Band bottom of a hexagonal array of quantum dots with space group P6₂22

A particle in the infinite continuum has H = −∇²/(4π²) + V. The cell is spanned by two unit vectors 120° apart and a perpendicular one of length 0.8. With centres in fractional coordinates, V = −8 in balls of radius 0.15 centred at (0, 1/2, 2/3), (1/2, 0, 0) and (1/2, 1/2, 1/3); and V = 0 elsewhere. Bound its least energy E₀.

Bounds are rounded outwards (lower ones down, upper ones up), and each term in a sum's upper bound is rounded up. Percentage widths come from the printed numbers.

The balls fill f = 3×(4π/3)×0.15³/(0.8×√3/2) ≈ 0.061216 of the cell. So ⟨V⟩ ≈ −0.4897, its variance is σ² ≈ 3.678, and −8 ≤ E₀ ≤ −0.48. Wave vectors are listed in the reciprocal basis, so exp(2πi G·r) is periodic for integers G = (h, j, l), and |G|² = (4/3)[h² + hj + j² + 1.171875l²]. The ground state is periodic, and every wave but the constant has kinetic energy t = |G|² ≥ 4/3. Temple's bound fails, since 4/3 − 8 doesn't exceed ⟨V⟩. Capping all those t at 4/3 lowers H to 4/3 + V minus 4/3 times the projector on the constant. So E is a lower bound if 4/3 + V − E is positive, with harmonic mean at least 4/3. At E = −6.77 that mean is 1/(0.061216/(4/3 − 1.23) + 0.938784/(4/3 + 6.77)) ≈ 1.412.

The Fourier coefficients are V(G) = V f F S, where F = 3(sin x − x cos x)/x³ at x = 2π|G| × radius, and S is the mean of exp(−2πi G·r) over the centres. Let w sum |V(G)|² over a set of equivalent G, so that by Parseval the w total σ². Among the first shells, it vanishes for (0, 0, 1), (0, 0, 2) and (2, 0, 1). Off the constant, H ≥ t − 8, so by the Schur complement any E below −20/3 with Σ w/(t − 8 − E) ≤ ⟨V⟩ − E is a lower bound. Try E = −6.7, with F and w calculated from unrounded values:

G | count | t | x | F | S | w | w/(t − 1.3) ≤
(1, 0, 0) | 6 | 4/3 | 1.09 | 0.886 | −0.333 | 0.12564 | 3.770
(1, 0, 1) | 12 | 139/48 | 1.60 | 0.765 | −0.333 + 0.577i | 0.7492 | 0.470
(1, 1, 0) | 6 | 4 | 1.88 | 0.687 | −0.333 | 0.0754 | 0.028
(2, 0, 0) | 6 | 16/3 | 2.18 | 0.600 | 1 | 0.5176 | 0.129
(1, 1, 1) | 12 | 5.5625 | 2.22 | 0.586 | −0.333 − 0.577i | 0.4386 | 0.103

The remaining 1.77, or 48% of σ², has t ≥ 91/12 and adds at most 0.282. The total, 4.782, is under ⟨V⟩ − E ≥ 6.210, so E₀ ≥ −6.7, which beats −6.77.

In real space, cut out a ball of radius 0.283 around each dot, with a free (Neumann) wall, which can only lower the energy. These don't overlap, and H ≥ 0 between them. At E = −2.95 the radial solution sin(qr)/r has q ≈ 14.12, no node, and u′/u ≈ −15.27 at r = 0.15. The outer solution, with decay rate 10.792 and no slope at the wall, has the lower value −15.29 there. Joined, they make a positive u with Hu ≥ Eu, so E₀ ≥ −2.95, which is better than −6.7.

Now keep all waves below t = Λ, and write [g] for a function's matrix in them. Schur's bound subtracts ([V²] − [V]²)/(Λ − 8 − E) from [V]. Capping the kinetic energy at Λ replaces [V] by [1/(Λ + V − E)]⁻¹ − Λ + E, since a positive g is at least [1/g]⁻¹. Either way, E is a lower bound if t plus that matrix has no eigenvalue below E.

waves | Λ | Ritz (upper) | Schur | capped | width/(⟨V⟩ − E₀) | time
1 | 4/3 | −0.48 | −7.22 | −6.77 | 286% | 3 ms
21 | 4 | −0.99 | −6.29 | −4.75 | 171% | 5 ms
47 | 6.90 | −1.77 | −5.16 | −3.65 | 85% | 9 ms
149 | 14.1 | −2.47 | −3.28 | −2.97 | 23% | 55 ms
393 | 26.9 | −2.67 | −2.83 | −2.81 | 6.4% | 0.6 s
977 | 148/3 | −2.690 | −2.752 | −2.746 | 2.5% | 7.9 s

So −2.746 ≤ E₀ ≤ −2.690. The table's percentages take ⟨V⟩ − E₀ as 2.2003. From 149 waves on, the width falls about as Λ^−1.7. The Ritz state has kinetic energy 2.9, and 70% of its weight in the balls, which fill 6.1%.

Second-order perturbation theory has Σw/t ≈ 0.094 + 0.259 + 0.019 + 0.097 + 0.079, plus at most 0.234. Its energy, in [−1.28, −1.03], is provably too high.

At other strengths:

V scaled by | ⟨V⟩ | capped, one wave | E₀ from 393 waves
−1 | 0.49 | 0.07 | [0.202, 0.212]
0.25 | −0.12 | −0.86 | [−0.183, −0.179]
1 | −0.49 | −6.77 | [−2.81, −2.67]
4 | −1.96 | −30.76 | [−24.76, −23.92]